Lattice gas on the bcc lattice, with a hard core, V₃, V₄ and V₅

The infinite bcc lattice consists of the integer points (x, y, z) with all three coordinates even or all odd, with metric R² = x² + y² + z². Each site has an occupation n = 0 or 1, and H = Σ V nᵢnⱼ, counting each pair once, with couplings labelled by symmetry class. No two particles may form a pair of class 1 or 2.

class | R² | example | pairs per site
1 | 3 | (0,0,0) to (1,1,1) | 4
2 | 4 | (0,0,0) to (2,0,0) | 3
3 | 8 | (0,0,0) to (2,2,0) | 6
4 | 11 | (0,0,0) to (3,1,1) | 12
5 | 12 | (0,0,0) to (2,2,2) | 4

Bound the least energy per site E₀ at each density θ from 0 to close packing, for (V₃, V₄, V₅) = (8, 1, −5), (4, 2, 1) and (10, −7, −5).

With spatial averages θ = ⟨n⟩ and P = ⟨nᵢnⱼ⟩, the energy per site is E = 6V₃P₃ + 12V₄P₄ + 4V₅P₅. An inequality that holds in every state of a small cluster can be averaged over all the cluster's symmetry images. That makes it a linear constraint on these moments in any configuration, periodic or not. Below, a, b, c, … are the values on a cluster's sites, in order, and brackets give the classes of their pairs. Coexisting domains of two structures attain the chord between their points (θ, E). Kanamori's method proves a chord to be E₀ by writing E minus the chord as a sum of nonnegative terms.

For (8, 1, −5), E = 48P₃ + 12P₄ − 20P₅. A search of periodic cells suggests these structures, with moments (θ, P₃, P₄, P₅):
I: the empty lattice; (0, 0, 0, 0); E = 0
II: particles only at (0,0,0), with periods (2,2,2), (2,−2,2), (−2,2,2) (8-site cell, space group Im-3m); (1/8, 0, 0, 1/8); E = −5/2
III: particles only where x − 4y + z ≡ 0 mod 12 (6-site cell, space group C2/m); (1/6, 1/36, 1/18, 1/24); E = 7/6
IV: particles only at (0,0,0), (2,2,0), (−1,3,1), (0,−2,2), (−2,0,2), (1,1,3), with periods (4,4,0), (4,0,4), (0,4,4) (32-site cell, space group Fd-3m); (3/16, 1/16, 1/16, 1/32); E = 25/8
V: particles only where x + y + z ≡ 0 mod 4 (4-site cell, D0₃ order); (1/4, 1/4, 0, 0); E = 12

On the 6-site cluster a (0,0,0), b (2,2,0), c (1,−1,1), d (−1,1,1), e (0,0,2), f (2,2,2) [ac, ad, ae, bf, ce, de excluded; ab, cd, ef in class 3; bc, bd, cf, df in 4; af, be in 5], the integer N = a−b+c+d+e−f has ⟨N⟩ = 2θ and ⟨N²⟩ = 6θ − 2P₃ − 8P₄ − 4P₅, so N(N−1) ≥ 0 gives L₁ = 2θ − P₃ − 4P₄ − 2P₅ ≥ 0.
Chord I–II is exact, as E + 20θ = 10L₁ + 58P₃ + 52P₄ ≥ 0.
On the 8-site cluster a (−1,1,−1), b (1,1,−1), c (0,0,0), d (2,0,0), e (0,2,0), f (2,2,0), g (−1,1,1), k (1,1,1) [ab, ac, ae, ag, bc, bd, be, bf, bk, cd, ce, cg, ck, df, dk, ef, eg, ek, fk, gk excluded; ak, bg, cf, de in 3; ad, af, dg, fg in 4], N = a+b+c+d+e+f+g+k has ⟨N⟩ = 8θ and ⟨N²⟩ = 8θ + 8P₃ + 8P₄, so (N−1)(N−2) ≥ 0 gives L₂ = 1 − 8θ + 4P₃ + 4P₄ ≥ 0.
On a (1,1,−1), b (0,0,0), c (2,0,0), d (0,2,0), e (1,−1,1), f (−1,1,1), g (1,1,1), k (0,0,2) [ab, ac, ad, ag, bc, bd, be, bf, bg, bk, ce, cg, df, dg, eg, ek, fg, fk, gk excluded; ae, af, cd, ck, dk, ef in 3; ak, cf, de in 4], N = a+b+c+d+e+f+g+k has ⟨N⟩ = 8θ and ⟨N²⟩ = 8θ + 12P₃ + 6P₄, so (N−1)(N−2) ≥ 0 gives L₃ = 1 − 8θ + 6P₃ + 3P₄ ≥ 0.
Chord II–III is exact, as E − (88θ − 27/2) = 10L₁ + (23/2)L₂ + 2L₃ ≥ 0.
On a (0,0,−2), b (1,−1,−1), c (−1,1,−1), d (1,1,−1), e (0,−2,0), f (−2,0,0), g (0,0,0), k (2,0,0), l (0,2,0), m (2,2,0), o (−1,−1,1), p (1,−1,1), r (−1,1,1), s (1,1,1), t (3,1,1), u (1,3,1), v (0,0,2), w (2,0,2), β (0,2,2), γ (1,1,3), add these lines, whose means follow the arrows:
  −(a + b + c + e + f + m + o + t + u + w + β + γ) − 3(d + k + l + p + r + v) − 6(g + s) → −42θ
  2(bs + cs + gm + gw + gβ + os) + ak + al + dp + dr + dt + du + ek + ev + fl + fv + kl + kv + lv + pr + pt + pγ + ru + rγ − (bc + bo + co + mw + mβ + wβ) → 24P₃
  as + bm + bw + cm + cβ + es + fs + gt + gu + gγ + ow + oβ − (ao + bf + ce + mγ + tβ + uw) → 6P₄
  am + bt + cu + ew + fβ + oγ − (br + cp + do + kβ + lw + mv) → 0, in class 5
Over 934 allowed states the least sum is −6, so L₄ = 1 − 7θ + 4P₃ + P₄ ≥ 0.
Chord III–IV is exact, as E − (94θ − 29/2) = 10L₁ + (25/2)L₂ + 2L₄ ≥ 0.
On the tetrahedron a (1,1,−1), b (0,0,0), c (0,2,0), d (3,1,1) [ab, ac, bc excluded; ad in 3; bd, cd in 4], N = a+b+c−d has ⟨N⟩ = 2θ and ⟨N²⟩ = 4θ − 2P₃ − 4P₄, so N(N−1) ≥ 0 gives L₅ = θ − P₃ − 2P₄ ≥ 0.
On a (1,−1,−1), b (1,1,−1), c (0,0,0), d (2,0,0), e (2,2,0), f (1,−1,1), g (−1,1,1), k (0,0,2), add:
  e + g → 2θ
  −(bg + ce) → −2P₃
  −(dg + ef + eg) → −3P₄
  −(ag + ek) → −2P₅
Over 26 allowed states the least sum is 0, so L₆ = 2θ − 2P₃ − 3P₄ − 2P₅ ≥ 0.
Chord IV–V is exact, as E − (142θ − 47/2) = (47/2)L₂ + 26L₅ + 10L₆ ≥ 0.
Also 1/4 − θ = (1/4)L₂ + L₅ + P₄, so V is close-packed.

So at chemical potential μ the ground state has θ = 1/8 for −20 < μ < 88, θ = 1/6 for 88 < μ < 94 and θ = 3/16 for 94 < μ < 142. A linear program at fixed θ also bounds E₀, starting from the range that the one-site moment leaves each term alone (Fréchet's inequalities). The table gives its bound at the θ of II, III, IV and V as larger clusters are admitted, and the worst gap there, relative to |E| = 12 of V.

θ | 1/8 | 1/6 | 3/16 | 1/4 | gap
each term alone (Fréchet) | −5/2 | −10/3 | −15/4 | −5 | 142%
plus L on ≤ 4 sites | −5/2 | −10/3 | −15/4 | −5 | 142%
plus L on ≤ 6 sites | −5/2 | −10/3 | −15/4 | −5 | 142%
plus L on ≤ 8 sites | −5/2 | 7/6 | 25/8 | 12 | 0
plus L on ≤ 20 sites | −5/2 | 7/6 | 25/8 | 12 | 0

For (4, 2, 1), E = 24P₃ + 24P₄ + 4P₅. The candidates are:
I: θ = 0, E = 0
VI: particles only where 6x + 5y + 3z ≡ 0 mod 15 (15-site cell, space group I4/m); (1/15, 0, 0, 0); E = 0
II: θ = 1/8, E = 1/2
VII: particles only where 3x + 3y + 2z ≡ 0 mod 12 (6-site cell, space group Cmmm); (1/6, 1/18, 1/36, 0); E = 2
V: θ = 1/4, E = 6

Chord I–VI is exact, as E = 24P₃ + 24P₄ + 4P₅ ≥ 0.
On a (0,0,−2), b (1,−1,−1), c (−1,1,−1), d (1,1,−1), e (0,−2,0), f (−2,0,0), g (0,0,0), k (2,0,0), l (0,2,0), m (2,2,0), o (−1,−1,1), p (1,−1,1), r (−1,1,1), s (1,1,1), t (3,1,1), u (1,3,1), v (0,0,2), w (2,0,2), β (0,2,2), γ (2,2,2), ζ (1,1,3), add:
  −(b + c + d + g + k + l + m + o + p + r + s + v + w + β + γ) → −15θ
  ae + af + bc + bo + bs + co + cs + dp + dr + ef + gm + gw + gβ + kl + kv + kγ + lv + lγ + mw + mβ + os + pr + tu + tζ + uζ + vγ + wβ → 27P₃
  ao + ap + ar + bf + bl + bm + bv + bw + ce + ck + cm + cv + cβ + de + df + dv + dw + dβ + dγ + er + fp + ko + kr + ku + kζ + lo + lp + lt + lζ + mp + mr + mζ + ow + oβ + pβ + pγ + rw + rγ + tv + tβ + uv + uw → 42P₄
  br + cp + do + gγ + kβ + lw + mv → 7P₅
  bβ + bγ + cw + cγ + mo + oγ − (at + au + et + eζ + fu + fζ) → 0, in a further class 7, with R² = 19
Over 1,064 allowed states the least sum is −1, so L₇ = 1 − 15θ + 27P₃ + 42P₄ + 7P₅ ≥ 0.
Chord VI–II is exact, as E − ((60/7)θ − 4/7) = (4/7)L₇ + (60/7)P₃ ≥ 0.
On a (−1,1,−1), b (1,1,−1), c (0,0,0), d (2,0,0), e (0,2,0), f (2,2,0), g (−1,1,1), k (1,1,1), l (0,0,2) [ab, ac, ae, ag, bc, bd, be, bf, bk, cd, ce, cg, ck, cl, df, dk, ef, eg, ek, fk, gk, gl, kl excluded; ak, bg, cf, de, dl, el in 3; ad, af, al, bl, dg, fg in 4; fl in 5], N = a+b+c+d+e+f+g+k+l has ⟨N⟩ = 9θ and ⟨N²⟩ = 9θ + 12P₃ + 12P₄ + 2P₅, so (N−1)(N−2) ≥ 0 gives L₈ = 1 − 9θ + 6P₃ + 6P₄ + P₅ ≥ 0.
Chord II–VII is exact, as E − (36θ − 4) = 4L₈ ≥ 0.
Chord VII–V is exact, as E − (48θ − 6) = 6L₂ + 4P₅ ≥ 0.
So θ = 1/15 for 0 < μ < 60/7, θ = 1/8 for 60/7 < μ < 36 and θ = 1/6 for 36 < μ < 48. At θ = 1/4 the linear program's bound, with Fréchet's inequalities always kept, drops from 6 to 5 without L₂. No other single L matters there.

For (10, −7, −5), E = 60P₃ − 84P₄ − 20P₅. The candidates are:
I: θ = 0, E = 0
VIII: particles only where 2x − y + 5z ≡ 0 mod 16 (8-site cell, space group C2/m); (1/8, 0, 1/32, 1/32); E = −13/4
III: θ = 1/6, E = −23/6
IV: θ = 3/16, E = −17/8
V: θ = 1/4, E = 15

On a (0,0,0), b (2,0,0), c (0,2,0), d (2,2,0), e (1,1,3) [ab, ac, bd, cd excluded; ad, bc in 3; ae, be, ce, de in 4], N = a+b+c+d−e has ⟨N⟩ = 3θ and ⟨N²⟩ = 5θ + 4P₃ − 8P₄, so N(N−1) ≥ 0 gives L₉ = θ + 2P₃ − 4P₄ ≥ 0.
On a (1,1,−1), b (0,0,0), c (2,0,0), d (0,2,0), e (2,2,0), f (1,−1,1), g (−1,1,1), k (3,1,1), l (1,3,1), m (0,0,2), o (2,0,2), p (0,2,2), r (2,2,2), s (1,1,3), add:
  b + c + d + e + m + o + p + r → 8θ
  af + ag + ak + al + fg + fk + fs + gl + gs + kl + ks + ls → 12P₃
  −(am + ao + ap + ar + bk + bl + bs + cg + cl + cs + df + dk + ds + ef + eg + es + fp + fr + go + gr + km + kp + lm + lo) → −24P₄
  −2(br + cp + do + em) → −8P₅
Over 166 allowed states the least sum is 0, so L₁₀ = 2θ + 3P₃ − 6P₄ − 2P₅ ≥ 0.
Chord I–VIII is exact, as E + 26θ = 6L₉ + 10L₁₀ + 18P₃ ≥ 0.
On a (0,0,0), b (2,0,0), c (0,2,0), d (2,2,0), e (1,1,1), f (0,0,2), g (2,0,2), k (0,2,2), l (2,2,2) [ab, ac, ae, af, bd, be, bg, cd, ce, ck, de, dl, ef, eg, ek, el, fg, fk, gl, kl excluded; ad, ag, ak, bc, bf, bl, cf, cl, dg, dk, fl, gk in 3; al, bk, cg, df in 5], N = a+b+c+d+e+f+g+k+l has ⟨N⟩ = 9θ and ⟨N²⟩ = 9θ + 24P₃ + 8P₅, so (N−1)(N−2) ≥ 0 gives L₁₁ = 1 − 9θ + 12P₃ + 4P₅ ≥ 0.
Chord VIII–III is exact, as E − (−14θ − 3/2) = (3/2)L₉ + 13L₁₀ + (3/2)L₁₁ ≥ 0.
On a (−1,1,−1), b (1,1,−1), c (−2,0,0), d (0,0,0), e (2,0,0), f (−2,2,0), g (0,2,0), k (2,2,0), l (−1,−1,1), m (1,−1,1), o (−1,1,1), p (1,1,1), r (−1,3,1), s (1,3,1), t (−2,0,2), u (0,0,2), v (2,0,2), w (−2,2,2), β (0,2,2), γ (2,2,2), ζ (−1,1,3), η (1,1,3), add:
  c + e + f + k + t + v + w + γ − (a + b + d + g + l + m + r + s + u + β + ζ + η) − 2(o + p) → −8θ
  al + ap + ar + bm + bo + bs + lp + lζ + mo + mη + os + oη + pr + pζ + rζ + sη − 2(cw + eγ + ft + kv) → 8P₃
  −(at + aw + bv + bγ + cr + cζ + es + eη + fl + fζ + km + kη + lw + mγ + rt + sv) → −16P₄
  am + as + bl + br + lη + mζ + rη + sζ − (cβ + dw + dγ + eβ + fu + gt + gv + ku) → 0, in class 5
Over 1,129 allowed states the least sum is −2, so L₁₂ = 1 − 4θ + 4P₃ − 8P₄ ≥ 0.
Chord III–IV is exact, as E − (82θ − 35/2) = 10L₁ + 8L₂ + (19/2)L₁₂ ≥ 0.
Chord IV–V is exact, as E − (274θ − 107/2) = (107/2)L₂ + 134L₅ + 10L₆ ≥ 0.
So θ = 1/8 for −26 < μ < −14, θ = 1/6 for −14 < μ < 82 and θ = 3/16 for 82 < μ < 274. At θ = 1/4 the linear program's bound drops from 15 to 103/14 without L₂ and 25/2 without L₆. No other single L matters there.

The searches whose results were kept took 1 s, with candidate clusters and inequalities already listed.